Confining the equilibrium size of ³Σ⁺ in two electrons on charges 3/2 and 3/4

Two electrons move in the continuum around fixed point charges: X(1) and X(2) are a distance R apart. In atomic units Ĥ = h₁ + h₂ + 1/r₁₂ + C/R, with h = −∇²/2 − (3/2)/r_X(1) − (3/4)/r_X(2). Here C/R is the centres' exact repulsion, so C is 1.125. The point group is C∞v, of whose rotations about the z axis only multiples of 45° are used to sort the states. E(R) is the lowest level in ³Σ⁺ (totally symmetric). Where is its minimum?

Bounds are rounded outwards (lower ones down, upper ones up), and each chord's constant term comes from its rounded slope. Gaps and percentages come from the printed numbers, and the gaps are rounded up.

At each size, h is replaced by certified lower bounds on its levels, and 1/r₁₂ by the smaller (Q r₁₂ Q)⁻¹ on a set Q of orbital pairs. That is Bazley's lower bound on E, and it also gives a ρ below the next level. A normalized ψ of K correlated Gaussians gives the upper bound λ, with residual r = (Ĥ − λ)ψ. For a shift c that makes Ĥ + c positive, (Ĥ − E)(Ĥ − ρ)/(Ĥ + c) ≥ 0. This weighted form of Temple's inequality puts E within the gap μ(ρ + c)/(ρ − λ) of λ, for a certified μ ≥ ⟨r|(Ĥ + c)⁻¹|r⟩, rounded up far enough to cover the rounding of λ. An uncertified scan with a small basis locates the well and guides the choice of sizes. At R = 4.58, where ρ = −1.192 and c = 5.955:

K | λ | weighted gap
8 | −1.4262 | 0.00821·4.763/0.2342 ≤ 0.1670
16 | −1.4300 | 0.00180·4.763/0.2380 ≤ 0.0361
32 | −1.43087 | 0.000215·4.763/0.23887 ≤ 0.00429
64 | −1.430966 | 1.67×10⁻⁵·4.763/0.238966 ≤ 0.000333
128 | −1.4309732 | 1.66×10⁻⁶·4.763/0.2389732 ≤ 0.0000331
256 | −1.43097372 | 3.01×10⁻⁷·4.763/0.23897372 ≤ 0.00000600

The well's lowest upper bound is U = −1.43097372, at R = 4.58. Other sizes, each with its own c, can do with fewer Gaussians where they lie well above that:

R | Bazley | ρ | K | λ | weighted gap | best lower bound L | seconds
0.7 | −0.6768 | −0.662 | 8 | −0.665 | 0.00569·5.531/0.003 ≤ 10.491 | −0.6768 | 15
1.5 | −1.2310 | −1.101 | 8 | −1.210 | 0.0304·4.749/0.109 ≤ 1.325 | −1.2310 | 12
2.4 | −1.3801 | −1.157 | 16 | −1.3754 | 0.00419·4.775/0.2184 ≤ 0.0917 | −1.3801 | 14
3.1 | −1.4212 | −1.173 | 64 | −1.415467 | 3.27×10⁻⁵·4.865/0.242467 ≤ 0.000657 | −1.416124 | 15
3.55 | −1.4288 | −1.179 | 64 | −1.425296 | 2.88×10⁻⁵·4.705/0.246296 ≤ 0.000551 | −1.425847 | 13
3.88 | −1.4307 | −1.212 | 128 | −1.4288406 | 1.88×10⁻⁶·4.699/0.2168406 ≤ 0.0000408 | −1.4288814 | 25
4.1 | −1.4325 | −1.186 | 128 | −1.4301042 | 1.77×10⁻⁶·4.74/0.2441042 ≤ 0.0000344 | −1.4301386 | 15
4.25 | −1.4325 | −1.188 | 128 | −1.4306060 | 1.67×10⁻⁶·4.748/0.2426060 ≤ 0.0000327 | −1.4306387 | 16
4.35 | −1.4329 | −1.189 | 256 | −1.43081180 | 3.67×10⁻⁷·4.753/0.24181180 ≤ 0.00000722 | −1.43081902 | 37
4.415 | −1.4327 | −1.190 | 256 | −1.43089788 | 2.28×10⁻⁷·4.756/0.24089788 ≤ 0.00000451 | −1.43090239 | 40
4.46 | −1.4329 | −1.191 | 256 | −1.43093772 | 2.30×10⁻⁷·4.757/0.23993772 ≤ 0.00000456 | −1.43094228 | 37
4.49 | −1.4327 | −1.191 | 256 | −1.43095594 | 2.27×10⁻⁷·4.759/0.23995594 ≤ 0.00000451 | −1.43096045 | 38
4.51 | −1.4329 | −1.191 | 256 | −1.43096455 | 2.28×10⁻⁷·4.76/0.23996455 ≤ 0.00000453 | −1.43096908 | 39
4.58 | −1.4329 | −1.192 | 256 | −1.43097372 | 3.01×10⁻⁷·4.763/0.23897372 ≤ 0.00000600 | −1.43097972 | 44
4.63 | −1.4328 | −1.194 | 256 | −1.43096179 | 2.29×10⁻⁷·4.764/0.23696179 ≤ 0.00000461 | −1.43096640 | 38
4.653 | −1.4327 | −1.194 | 256 | −1.43095147 | 2.54×10⁻⁷·4.765/0.23695147 ≤ 0.00000511 | −1.43095658 | 45
4.69 | −1.4328 | −1.194 | 256 | −1.43092888 | 2.38×10⁻⁷·4.767/0.23692888 ≤ 0.00000479 | −1.43093367 | 40
4.745 | −1.4340 | −1.195 | 256 | −1.43088246 | 2.39×10⁻⁷·4.768/0.23588246 ≤ 0.00000484 | −1.43088730 | 40
4.82 | −1.4330 | −1.196 | 256 | −1.43079658 | 2.10×10⁻⁷·4.771/0.23479658 ≤ 0.00000427 | −1.43080085 | 37
4.93 | −1.4329 | −1.198 | 128 | −1.4306289 | 1.25×10⁻⁶·4.774/0.2326289 ≤ 0.0000257 | −1.4306546 | 17
5.1 | −1.4322 | −1.201 | 128 | −1.4302920 | 1.34×10⁻⁶·4.779/0.2292920 ≤ 0.0000280 | −1.4303200 | 19
5.35 | −1.4310 | −1.204 | 128 | −1.4296721 | 1.02×10⁻⁶·4.786/0.2256721 ≤ 0.0000217 | −1.4296938 | 26
5.7 | −1.4304 | −1.210 | 64 | −1.428655 | 1.18×10⁻⁵·4.793/0.218655 ≤ 0.000259 | −1.428914 | 15
6.15 | −1.4292 | −1.217 | 64 | −1.427269 | 9.77×10⁻⁶·4.801/0.210269 ≤ 0.000224 | −1.427493 | 15
6.8 | −1.4261 | −1.237 | 64 | −1.425335 | 8.13×10⁻⁶·4.798/0.188335 ≤ 0.000208 | −1.425543 | 12
7.6 | −1.4238 | −1.242 | 16 | −1.42284 | 0.000754·4.81/0.18084 ≤ 0.02006 | −1.4238 | 10
8.6 | −1.4217 | −1.249 | 16 | −1.42082 | 0.000655·4.821/0.17182 ≤ 0.01838 | −1.4217 | 9.9
9.8 | −1.4197 | −1.251 | 16 | −1.41892 | 0.000641·4.835/0.16792 ≤ 0.01846 | −1.4197 | 9.2

Scaling lengths by R turns R²Ĥ into a kinetic energy plus R times a fixed potential, so R²E is concave and lies above its chords. Between sizes a and b, R²(E − U) is therefore at least its own chord less |U|(R − a)(b − R). Give each size with L > U the reach w = R√((L − U)/|U|), rounded down. By Cauchy–Schwarz, E stays above U between two sizes whose reaches add up to more than the step between them:

R | L − U | w | w + next w, against the step
0.7 | 0.75417372 | 0.508 | 1.068 > 0.8
1.5 | 0.19997372 | 0.56 | 1.012 > 0.9
2.4 | 0.05087372 | 0.452 | 0.767 > 0.7
3.1 | 0.01484972 | 0.315 | 0.527 > 0.45
3.55 | 0.00512672 | 0.212 | 0.36 > 0.33
3.88 | 0.00209232 | 0.148 | 0.247 > 0.22
4.1 | 0.00083512 | 0.099 | 0.164 > 0.15
4.25 | 0.00033502 | 0.065 | 0.1102 > 0.1
4.35 | 0.00015470 | 0.0452 | 0.0763 > 0.065
4.415 | 0.00007133 | 0.0311 | 0.052 > 0.045
4.46 | 0.00003144 | 0.0209 | 0.0345 > 0.03
4.49 | 0.00001327 | 0.0136 | 0.02172 > 0.02
4.51 | 0.00000464 | 0.00812 | —
4.58 | −0.00000600 | no reach | —
4.63 | 0.00000732 | 0.0104 | 0.0265 > 0.023
4.653 | 0.00001714 | 0.0161 | 0.0409 > 0.037
4.69 | 0.00004005 | 0.0248 | 0.0616 > 0.055
4.745 | 0.00008642 | 0.0368 | 0.0897 > 0.075
4.82 | 0.00017287 | 0.0529 | 0.1265 > 0.11
4.93 | 0.00031912 | 0.0736 | 0.1826 > 0.17
5.1 | 0.00065372 | 0.109 | 0.269 > 0.25
5.35 | 0.00127992 | 0.16 | 0.376 > 0.35
5.7 | 0.00205972 | 0.216 | 0.519 > 0.45
6.15 | 0.00348072 | 0.303 | 0.721 > 0.65
6.8 | 0.00543072 | 0.418 | 0.956 > 0.8
7.6 | 0.00717372 | 0.538 | 1.23 > 1
8.6 | 0.00927372 | 0.692 | 1.561 > 1.2
9.8 | 0.01127372 | 0.869 | —

For small R, uniting the centres and dropping the electrons' repulsion (1s 2s, charge 9/4) gives E ≥ −3.1640625 + 1.125/R, which is at least −1.29 up to R = 0.6. Its reach there is 0.188, and 0.696 > 0.1 joins it to R = 0.7. Over R ≤ 9.8, then, E is lowest between R = 4.51 and 4.63 (±1.3%), which proves a local minimum. The chords there, rounded down to R²E ≥ 29.57219086 − 13.01069735R and 30.31834197 − 13.17361244R, keep E above −1.4310594 and −1.4310155, so that minimum is in [−1.4310594, −1.43097372]. Reaching R = 9.8 from there costs at least 0.01127372. The minimum is between 0.02472372 and 0.0248094 below separated centres with one 1s electron on a charge 3/2 and one 1s electron on a charge 3/4 (−9/8 − 9/32 = −1.40625), a depth known to ±0.17%. Bazley's bounds alone first exceed U at R = 3.88 and 5.7, going outwards.